The magnetization curve of the spin-½ Heisenberg chain of linked isosceles triangles

Each cell n ∈ ℤ has spins aₙ, bₙ and cₙ of length ½ (ħ = 1), and

H = H₀ − h Sᶻ_total, with H₀ = Σₙ [aₙ·bₙ + bₙ·cₙ + 0.25 aₙ·cₙ + 1.5 cₙ·aₙ₊₁].

Bound M, the ground state's Sᶻ per cell, for h ≥ 0.

Bounds on energies, M and h are rounded outwards (lower ones down, upper ones up). Widths come from the printed bounds.

Let e(h) be the ground-state energy per cell. At h = 2, the translates of

K = a₂·b₂ + b₂·c₂ + 0.25 a₂·c₂ + 0.75 c₁·a₂ + 0.75 c₂·a₃ − 1.3 aᶻ₂ − 0.7 aᶻ₃ − 2 bᶻ₂ − 0.7 cᶻ₁ − 1.3 cᶻ₂

add up to H. The lowest sectors of K begin at −1.270 for total Sᶻ = −½ (10 states), −2.289 for ½ (10), −2.2952 for 3/2 (5) and −2.0625 for 5/2 (1). So e(2) ≥ −2.296.

Below, L ≤ e comes in the same way from clusters of up to ten spins, with the best added operator that cancels between translates. These are separate certificates, which are not printed, and L(2) = −2.27843 improves on the bound from K. A matrix-product state with ⟨H₀⟩ ≤ ε and magnetization m (both rounded safely) gives e ≤ U = ε − hm, rounded up. Reversing all spins shows that M ≥ 0 for h > 0. A ground state at h is a trial state at h′, so (h′ − h)M ≤ U(h) − L(h′), and the best h′ on each side gives the last column. A cluster certificate proves M = 1.5 for h > 2.367.

h | ε | m | U | L | proved M
0 | −1.5417 | 0 | −1.5417 | −1.562 | within ±0.13
0.2 | −1.5342 | 0.0739 | −1.5489 | −1.568 | 0 to 0.20
0.4 | −1.5099 | 0.1545 | −1.5717 | −1.591 | 0.02 to 0.27
0.6 | −1.4613 | 0.2508 | −1.6117 | −1.628 | 0.10 to 0.34
0.8 | −1.2781 | 0.5 | −1.6781 | −1.67871 | 0.25 to 0.51
1 | −1.2781 | 0.5 | −1.7781 | −1.77836 | 0.4969 to 0.5004
1.2 | −1.2781 | 0.5 | −1.8781 | −1.87836 | 0.4987 to 0.5005
1.4 | −1.2781 | 0.5 | −1.9781 | −1.97836 | 0.4993 to 0.5006
1.6 | −1.2781 | 0.5 | −2.0781 | −2.07837 | 0.4995 to 0.5009
1.8 | −1.2781 | 0.5 | −2.1781 | −2.17839 | 0.4996 to 0.5017
2 | −1.2781 | 0.5 | −2.2781 | −2.27843 | 0.49 to 0.80
2.2 | −0.3898 | 0.928 | −2.4314 | −2.4363 | 0.76 to 1.16
2.4 | 0.9375 | 1.5 | −2.6625 | −2.6625 | 1.5

The trial energy −1.2781 − 0.5h exceeds L(0.8) by at most 0.00061 and L(2) by at most 0.00033, so 0.5 − 0.00061/(h − 0.8) ≤ M ≤ 0.5 + 0.00033/(2 − h) in between. For 1.1 ≤ h ≤ 1.7, this keeps M within 0.4979 to 0.5011, where 1/2 is 1/3 of saturation. The trial state at h = 0.8 has, averaged over n, ⟨aᶻₙ⟩ = 0.044, ⟨bᶻₙ⟩ = 0.412, ⟨cᶻₙ⟩ = 0.044, ⟨aₙ·bₙ⟩ = −0.149, ⟨bₙ·cₙ⟩ = −0.149, ⟨aₙ·cₙ⟩ = 0.018 and ⟨cₙ·aₙ₊₁⟩ = −0.657.

At h = 1.4, the rows 1 and 2 give (−1.77836 + 1.9781)/0.4 ≤ M ≤ (−1.9781 + 2.27843)/0.6. That interval depends on the cluster (a run of sites in the order a₁, b₁, c₁, a₂, …) as follows.

best of up to three clusters of each length, by the sum of both L | L(1) | L(2) | M(1.4) | width, as a part of saturation | time
a₁…a₂ | −1.996 | −2.333 | 0 to 0.60 | 40% | 0.05 s
a₁…b₂ | −1.798 | −2.30901 | 0.45 to 0.56 | 7.3% | 0.07 s
b₁…a₃ | −1.79 | −2.29 | 0.470 to 0.520 | 3.3% | 0.1 s
a₁…a₃ | −1.7813 | −2.2825 | 0.492 to 0.508 | 1.1% | 0.3 s
a₁…b₃ | −1.7795 | −2.28 | 0.4965 to 0.5032 | 0.45% | 0.4 s
b₁…a₄ | −1.7793 | −2.2793 | 0.4970 to 0.5020 | 0.33% | 2 s
first table (up to 10 spins) | −1.77836 | −2.27843 | 0.4993 to 0.5006 | 0.087% | 14 s

The rounded table can't prove an exactly flat plateau, but it limits how wide one can be. A state of magnetization M has ⟨H₀⟩ ≥ L + hM for every row of the first table. To be a ground state it must lie at or below every trial energy, which is possible only between the fields listed here for chosen values of M.

M | ⟨H₀⟩ ≥ | lowest h | highest h
0 | −1.562 | 0 | (−1.5099 + 1.562)/0.1545 ≤ 0.34
1/2 | −1.27836 | (−1.27836 + 1.4613)/(0.5 − 0.2508) ≥ 0.73 | (−0.3898 + 1.27836)/(0.928 − 0.5) ≤ 2.08
1 | −0.2363 | (−0.2363 + 0.3898)/(1 − 0.928) ≥ 2.13 | (0.9375 + 0.2363)/(1.5 − 1) ≤ 2.35